Temple's bound with a proved gap for a 12-site piece of the triangular lattice in the Hubbard model

The sites, with one orbital each, lie on a triangular grid:

 1   2   3   4   5
   6       7       8
         9  10  11
              12

The 16 nearest-neighbour bonds are 1–2–3–4–5, 9–10–11–12, 1–6, 2–6, 3–7, 4–7, 5–8, 7–9, 7–10, 8–11 and 10–12. The Hamiltonian is H = −t Σ hᵢⱼ + Σ εᵢnᵢ + U Σ nᵢ↑nᵢ↓, where hᵢⱼ = Σσ (c†ᵢσ cⱼσ + h.c.) hops along a bond. Here t = 1 and U = 4, so energies are in units of t. The site energy εᵢ is −1 on site 11, and 0 elsewhere.

With four electrons and total spin 0, this finite lattice model has 1,716 multiplets, with energies E₀ ≤ E₁ ≤ …. We bound E₀ from both sides, using only products of the Hamiltonian with vectors.

Bounds are rounded outwards: lower ones (including Temple's ρ) down, and upper ones (the mean energies) up. Differences and percentages come from the printed numbers.

Temple's inequality says that a state with mean energy m and variance σ² gives E₀ ≥ m − σ²/(ρ − m), provided that m < ρ ≤ E₁. It follows from ⟨(H − E₀)(H − ρ)⟩ ≥ 0. A Ritz value for E₁ is an upper bound, so it can't serve as ρ. But the repulsion is positive, so no level Eⱼ falls as U grows, and at U = 0 all are known. The one-electron levels are −3.0987, −2.3753, −1.8835, −1.4545, −0.4047, 0.1805, 0.6957, 1, 1.1925, 1.3945, 1.8480 and 1.9055. Listing their occupations from the lowest up, the free singlets begin:

level | occupations | energy
E₀ | 22 | −10.9480
E₁ | 211 | −10.4562
E₂ | 2101 | −10.0272
E₃ | 202 | −9.9644
E₄ | 121 | −9.7328
E₅ | 2011 | −9.5354

The free E₁ gives ρ = −10.457, but at U = 4 the best trial state has m = −9.921022, which is above it. So start from E₅ ≥ −9.536 and raise U in steps, with the start and the steps planned from the numerical low spectrum up to the final U. Eⱼ ≥ x means that at most j levels lie below x, so finding i of them in a window under x leaves at most j − i below the window, there and at all larger U. Residuals verify each value to 10⁻⁴ (0.04 s in all, without the planning).

U | known | eigenvalues found below that | conclusion
0.45 | E₅ ≥ −9.536 | −9.5428 | E₄ ≥ −9.543
1.1 | E₄ ≥ −9.543 | −9.5577 | E₃ ≥ −9.558
1.85 | E₃ ≥ −9.558 | −9.5643 | E₂ ≥ −9.565
2.2 | E₂ ≥ −9.565 | −9.5800 | E₁ ≥ −9.581

So ρ = −9.581 is valid at U = 4, whereas such a chain from E₃ or E₄ is estimated to end near −10.00 or −9.77. The trial states are Lanczos vectors grown from the free ground singlet, which has Σ⟨nᵢ↑nᵢ↓⟩ = 2×0.0112 + 0.0436 + 0.0534 + 0.0243 + 0.0007 + 0.0501 + 0.0038 + 0.0068 + 0.0645 + 0.1524 + 0.0237 = 0.4457, and so m ≈ −10.9480 + 4×0.4457. The tridiagonal matrix begins with −9.16, −0.82, 1.32, 2.12, −0.45 on its diagonal and 2.29, 3.30, 7.15, 4.89 beside it. Lehmann's bound is Temple's for the vector of the same Krylov space that makes it highest. Widths are shares of the 0.757 that m gains in all.

Lanczos steps | m ≥ E₀ | σ² | ρ − m | Temple | width | Lehmann | width
0 | −9.164 | 5.23 | −0.417 | no bound | – | no bound | –
1 | −9.750 | 0.670 | 0.169 | −13.8 | 535% | −13.5 | 495%
2 | −9.8168 | 0.335 | 0.2358 | −11.24 | 188% | −10.77 | 126%
3 | −9.864 | 0.161 | 0.283 | −10.44 | 76% | −10.20 | 44%
4 | −9.890 | 0.119 | 0.309 | −10.28 | 52% | −10.06 | 22%
6 | −9.9149 | 0.0276 | 0.3339 | −9.998 | 11% | −9.954 | 5.2%
8 | −9.9198 | 0.00516 | 0.3388 | −9.936 | 2.1% | −9.9276 | 1.0%
10 | −9.9207 | 0.000920 | 0.3397 | −9.9235 | 0.37% | −9.9222 | 0.20%
12 | −9.9209561 | 0.0002563 | 0.3399561 | −9.92172 | 0.10% | −9.92130 | 0.045%
15 | −9.92101454 | 0.000026 | 0.34001454 | −9.921092 | 0.010% | −9.921052 | 0.0049%
20 | −9.921022 | 0.00000083 | 0.340022 | −9.921025 | 0.00040% | −9.921024 | 0.00026%

Taking E₀ ≈ −9.921022, after four steps the upper bound is off by 0.031 and Temple's by 0.36. The inequality allows the admixed states to sit at ρ, 0.340 above E₀, while their typical excitation energy σ²/(m − E₀) is 0.119/0.031 ≈ 3.8. The numerical E₁ ≈ −9.301 in place of ρ would narrow Temple's last bracket by a factor of 1.82. Temple's last bound is −9.921025, and Lehmann's best gives −9.921024 ≤ E₀ ≤ −9.921022. This singlet is nondegenerate, with the next at least 0.340022 higher.